Exactly solvable pieces for the spin-3/2 Heisenberg model on the diamond-decorated simple cubic lattice, J = (1, 2/3)

Spins 3/2 sit on the infinite simple cubic lattice with every bond replaced by a bonded pair of sites, each joined to both its ends. Its 3D cell has seven sites (A, B1 to B6), and B1(0,1,0) is B1 shifted by (0,1,0) cells. Each cell's 15 bonds form two symmetry classes:
class 1, J₁ = 1: A–B1, A–B1(0,1,0), A–B2, A–B2(0,1,0), A–B3, A–B3(−1,0,0), A–B4, A–B4(−1,0,0), A–B5, A–B5(0,0,1), A–B6, A–B6(0,0,1) (making a connected net)
class 2, J₂ = 2/3: B1–B2, B3–B4, B5–B6 (making dimers)
H = Σ J Sᵢ·Sⱼ counts each bond once, with ħ = 1. Bound the ground-state energy per site, e.

Decimal bounds are rounded outwards (lower ones down, upper ones up). Gaps and percentages come from the printed numbers.

Let cₖ be the mean of ⟨S·S⟩ over class k. The classes have 12/7 and 3/7 bonds per site, so e = (12/7)c₁ + (2/7)c₂. An operator inequality on a small piece, averaged over its symmetry copies, constrains c₁ and c₂ in any state. Minimizing e under such constraints gives a lower bound. A piece's sites are numbered as listed, and a sum of spins shares its letter with its quantum number.

Single bonds allow −15/4 ≤ c₁, c₂ ≤ 9/4, so e ≥ −15/2, with the optimum c = (−15/4, −15/4).

Stars.
(a) On the three-arm star {B1, A, B2, A(0,−1,0)}, K = S₂+S₃+S₄ and T = S₁+K give S₁·K = (1/2)T(T+1) − (1/2)K(K+1) − 15/8, with minimum −33/4 at (K, T) = (9/2, 3) (next −27/4 at (7/2, 2), then −21/4 at (5/2, 1)). Its bonds 1–2, 1–4 (class 1) and 1–3 (class 2) give 2c₁ + c₂ ≥ −33/4, which the last optimum's −45/4 violates.
(b) On the twelve-arm star {A, B1, B2, B3, B4, B5, B6, B1(0,1,0), B2(0,1,0), B3(−1,0,0), B4(−1,0,0), B5(0,0,1), B6(0,0,1)}, K = S₂+…+S₁₃ and T = S₁+K give S₁·K = (1/2)T(T+1) − (1/2)K(K+1) − 15/8, with minimum −57/2 at (K, T) = (18, 33/2) (next −27 at (17, 31/2), then −51/2 at (16, 29/2)). Its twelve bonds of class 1 give 12c₁ ≥ −57/2, which the last optimum's −45 violates.
By (a) and (b), e = (2/7)(2c₁ + c₂) + (2/21)(12c₁) ≥ −33/14 − 19/7 = −71/14, now at c = (−19/8, −7/2).

Simplices.
(c) On the triangle {A, B1, B2}, T = S₁+S₂+S₃ gives S₁·S₂ + S₁·S₃ + S₂·S₃ = (1/2)T(T+1) − 45/8, with minimum −21/4 at T = 1/2 (next −15/4 at 3/2, then −5/4 at 5/2). Its bonds 1–2, 1–3 (class 1) and 2–3 (class 2) give 2c₁ + c₂ ≥ −21/4, which the last optimum's −33/4 violates.
By (b) and (c), e = (2/21)(12c₁) + (2/7)(2c₁ + c₂) ≥ −19/7 − 3/2 = −59/14, now at c = (−19/8, −1/2).

Complete multipartite pieces.
(d) On the square {A, A(1,0,0), B3, B4} (opposite corners first), K = S₁+S₂, L = S₃+S₄ and T = K+L give K·L = (1/2)T(T+1) − (1/2)L(L+1) − (1/2)K(K+1), with minimum −12 at (K, L, T) = (3, 3, 0) (next −11 at (3, 3, 1)). Its four bonds of class 1 give 4c₁ ≥ −12, which the last optimum's −19/2 satisfies.
They gain nothing, as c = (−19/8, −1/2) still satisfies the one inequality kept for these pieces.

Pieces with weighted inner bonds.
(e) On the bow tie {A, B1, B2, B3, B4}, K = S₂+S₃, L = S₄+S₅, M = K+L and T = S₁+M give 2S₁·M + S₄·S₅ + S₂·S₃ = T(T+1) − M(M+1) + (1/2)L(L+1) + (1/2)K(K+1) − 45/4, with minimum −33/2 at (K, L, M, T) = (2, 2, 4, 5/2), (2, 3, 5, 7/2) and (3, 3, 6, 9/2) (next −31/2 at (1, 2, 3, 3/2) and (1, 3, 4, 5/2)), up to swapping like groups of sites. Its bonds 1–2, 1–3, 1–4, 1–5 (class 1) and 2–3, 4–5 (class 2), counted with their weights, give 8c₁ + 2c₂ ≥ −33/2, which the last optimum's −20 violates.
By (b) and (e), e = (1/21)(12c₁) + (1/7)(8c₁ + 2c₂) ≥ −19/14 − 33/14 = −26/7, now at c = (−19/8, 5/4).

Trial states give upper bounds.
Put B1, B2, B3, B4, B5 and B6 down and A up in every cell. Then 12 of 12 and 0 of 3 bonds are antiparallel, so c = (−9/4, 9/4) and e ≤ −45/14 < −3.2142.
On each antiparallel bond, with i up and j down, now apply exp(−2iθ SˣᵢSʸⱼ), and write s = sin θ, u = cos θ. These gates commute, and a partner of spin S shortens a site's mean spin by u^(2S). Summing 2S over a site's partners gives m = 36 (A) and 6 (B1, B2, B3, B4, B5, B6). With g = uᵐ⁻¹, a gated bond's ⟨S·S⟩ is multiplied by gᵢgⱼ + s(gᵢ + gⱼ), and any other's by u^(2S) for each partner that its ends don't share:
  c₁ = −(9/4)u⁴⁰ − (9/4)su⁵ − (9/4)su³⁵
  c₂ = 9/4
At s = 0.05, c ≈ (−2.3596, 2.25) and e ≤ −3.4021.

Each row keeps the pieces above it, except in the last column. Gaps run from the exact fractions above to the −3.4021 of the gated state, relative to its magnitude.
pieces added | inequalities kept for these pieces (the strongest for each left side) | e ≥ | gap | e ≥ from these and single bonds
single bonds | 4 | −7.5000 | 120% | −7.5000
stars | 3 | −5.0715 | 49% | −5.0715
simplices | 1 | −4.2143 | 24% | −5.7858
complete multipartite pieces | 1 | −4.2143 | 24% | −6.2143
pieces with weighted inner bonds | 30 | −3.7143 | 9.2% | −3.8572
The last column also rests on:
  for simplices, e = (8/7)c₁ + (2/7)(2c₁ + c₂) ≥ −30/7 − 3/2 = −81/14
  for complete multipartite pieces, e = (2/7)c₂ + (3/7)(4c₁) ≥ −15/14 − 36/7 = −87/14
  for pieces with weighted inner bonds, e = (1/7)(−c₂) + (3/14)(8c₁ + 2c₂) ≥ −9/28 − 99/28 = −27/7
Of the inequalities kept in all rows together, 30 aren't printed above, as no bound in the table needs them.

So −3.7143 ≤ e ≤ −3.4021. The gated state leaves slack 0.1848 in (b) and 2.1232 in (e). Multiplied by 1/21 and 1/7, that is 3% and 97% of the gap of 0.3122. With e ≤ −3.4021, the inequalities above force −2.375 ≤ c₁ ≤ −1.828; c₂ ≥ −0.936.

Varying J₂ alone also uses:
  4c₁ + 2c₂ ≥ −19/2, from weights 2 (3–4) and 1 (1–3, 1–4, 2–3, 2–4) on the braced square {A, A(1,0,0), B3, B4}
  16c₁ + 6c₂ ≥ −69/2, from weights 4 (1–2, 1–3, 1–4, 1–5) and 3 (2–3, 4–5) on the bow tie {A, B1, B2, B3, B4}
The bound is then a broken line:
J₂ | optimal c | e ≥
0 to 1 | (−19/8, 5/4) | −57/14 + (15/28)J₂
1 to 3/2 | (−15/8, −3/4) | −45/14 − (9/28)J₂
3/2 to 2 | (−3/2, −7/4) | −18/7 − (3/4)J₂